A donor in a parabolic well

The confinement has ω_z = 0.1. In effective atomic units and without spin, H = ½p² + 0.005z² − 1/r. Enclose E, the second level with L_z = m = 2 and odd parity under z → −z, in the 3D continuum.

Bounds, including intermediate ones, are rounded outwards (lower ones down, upper ones up), and each ε up to which W ≥ 0 is proved is rounded down. Gaps and percentages come from the printed numbers.

Expanded, H = H₀ − 1/r with H₀ = ½p² + 0.005z². Its spectrum in the sector starts at E₀ = 1.5·0.1 = 0.15.

Dropping the harmonic terms leaves the Coulomb level n = 5, so E ≥ −1/50. Giving 0.22p² to the attraction puts its level n = 5 at −0.02/0.44. Then H₀ − 0.22p² starts at 0.15·√0.56 ≥ 0.11224. Together, E ≥ 0.06678.

To prove E ≥ ε, show that H − ε has at most one negative eigenvalue. For a share t of the kinetic energy, write H − ε = [t(p² + λ²)/2 − 1/r] + W. The bracket is diagonal in the Sturmians, which are Coulomb functions with the common exponent λ and ⟨1/r⟩ = 1. Its entries are tλn − 1, with n = radial nodes + ℓ + 1, so only the first few are negative. If W ≥ 0, then W ≥ WP(PWP)⁻¹PW for any projector P (Aronszajn), and with P on a few Sturmians that leaves a finite matrix. For one function φ, with w = ⟨s, Wφ⟩ on each Sturmian s, the determinant changes sign, so that one negative eigenvalue is lifted, if ⟨φ, Wφ⟩ + Σw²/(tλn − 1) < 0. Sturmians left out of a table have w = 0.

Take t = 0.42, λ = 0.45 and ε = 0.071. Then H₀ − 0.21p² starts at 0.15·√0.58 ≥ 0.11423. That is at least ε + tλ²/2 = 0.113525, so W ≥ 0. For the single Sturmian φ with nℓ = 5f,
  Wφ = [1.305/r − 0.17225 + 0.005z²]φ.
The table has each operator's element between s and φ at λ = 1. By scaling, w is their sum with the weights −0.17225/0.45 ≈ −0.38278 and 0.005/0.45³ ≈ 0.054870, plus 1.305 for s = φ.
s (nℓ) | overlap | z² | w | tλn − 1 | w²/(tλn − 1)
4f | −√2 | −45√2/2 | −1.205 | −0.244 | −5.951
5f | 5 | 75 | 3.506 | −0.055 | −223.5
6f | −3√2/2 | −105√2/2 | −3.262 | 0.134 | 79.41
6h | 0 | −15√10 | −2.603 | 0.134 | 50.56
7f | 0 | 9√15 | 1.913 | 0.323 | 11.33
7h | 0 | 9√30 | 2.705 | 0.323 | 22.65
8f | 0 | −√165/2 | −0.3524 | 0.512 | 0.2426
8h | 0 | −√195 | −0.7662 | 0.512 | 1.147
The last column and ⟨φ, Wφ⟩ = 3.506 add up to −61 < 0. That lifts one of the two negative eigenvalues, so E ≥ 0.071.

Now P takes all Sturmians with n ≤ N. The upper bound is Rayleigh–Ritz's in the same shells, with its own λ, and both are checked in interval arithmetic.
N | functions | λ | t | lower | upper | gap/binding | seconds, given λ
5 | 2 | 0.6 | 0.28 | 0.076 | 0.29 | 6.3 | 0.008
6 | 4 | 0.5 | 0.31 | 0.085 | 0.209 | 3.6 | 0.009
8 | 9 | 0.5 | 0.27 | 0.094 | 0.160 | 1.9 | 0.009
10 | 16 | 0.6 | 0.18 | 0.102 | 0.140 | 1.1 | 0.01
13 | 30 | 0.6 | 0.164 | 0.1074 | 0.129 | 0.64 | 0.02
17 | 56 | 0.6 | 0.152 | 0.1103 | 0.1204 | 0.30 | 0.02
23 | 110 | 0.8 | 0.091 | 0.1136 | 0.11681 | 0.094 | 0.02
31 | 210 | 0.8 | 0.086 | 0.11555 | 0.116059 | 0.015 | 0.07
43 | 420 | 1 | 0.059 | 0.115972 | 0.1159867 | 4.3e-4 | 0.3
54 | 676 | 1.2 | 0.042 | 0.11598488 | 0.11598535 | 1.4e-5 | 0.8
The binding energy obeys 0.03401465 ≤ E₀ − E ≤ 0.03401512, and relative gaps use its lower end. The earlier lower bounds fall short of the best upper one by 400% (free atom), 145% (shared kinetic energy) and 132% (one-function projection). For a host like GaAs (mass 0.067, permittivity 12.5) the energy unit is 11.7 meV, so this level lies about 0.398 meV below E₀.

Keeping only the lowest angular momenta, at N = 31 and the same λ, with t searched afresh:
max ℓ | its weight in ψ at N = 54 (uncertified) | lower | upper
3 | 0.2548 | 0.074 | 0.26
5 | 0.2042 | 0.090 | 0.186
7 | 0.1962 | 0.100 | 0.154
9 | 0.1470 | 0.105 | 0.138
11 | 0.0921 | 0.1075 | 0.129

At N = 31 and λ = 0.8, a small t leaves more Sturmians with tλn < 1, and a large t makes W ≥ 0 fail sooner:
t | 1/(tλ) | W ≥ 0 is proved up to ε = | lower
0.009 | 139 | 0.14644 | none found
0.02 | 62.5 | 0.14209 | none found
0.05 | 25.0 | 0.13020 | 0.098
0.086 | 14.5 | 0.11588 | 0.11555
0.17 | 7.35 | 0.08225 | 0.0822

The best Ritz function's moments (uncertified) are ⟨1/r⟩ ≈ 0.0615, ⟨x² + y²⟩ ≈ 450 and ⟨z²⟩ ≈ 14.7.

Other levels, bounded the same way:
sector | level | lower | upper | level − E ≥ | ≤
m = 0, even in z | 1 | −0.495154 | −0.495153 | −0.611140 | −0.611137
m = 0, odd in z | 1 | −0.067348 | −0.067347 | −0.183334 | −0.183331
m = 1, even in z | 1 | −0.104289 | −0.104287 | −0.220275 | −0.220271
m = 2, odd in z | 1 | 0.088797 | 0.088798 | −0.027189 | −0.027186

Varying a factor on the confining frequencies:
factor | E₀ | binding at least | at most
0.3 | 0.045 | 0.029743 | 0.029744
0.7 | 0.105 | 0.032811 | 0.032813
1 | 0.15 | 0.034014 | 0.034016
1.4 | 0.21 | 0.03505 | 0.03521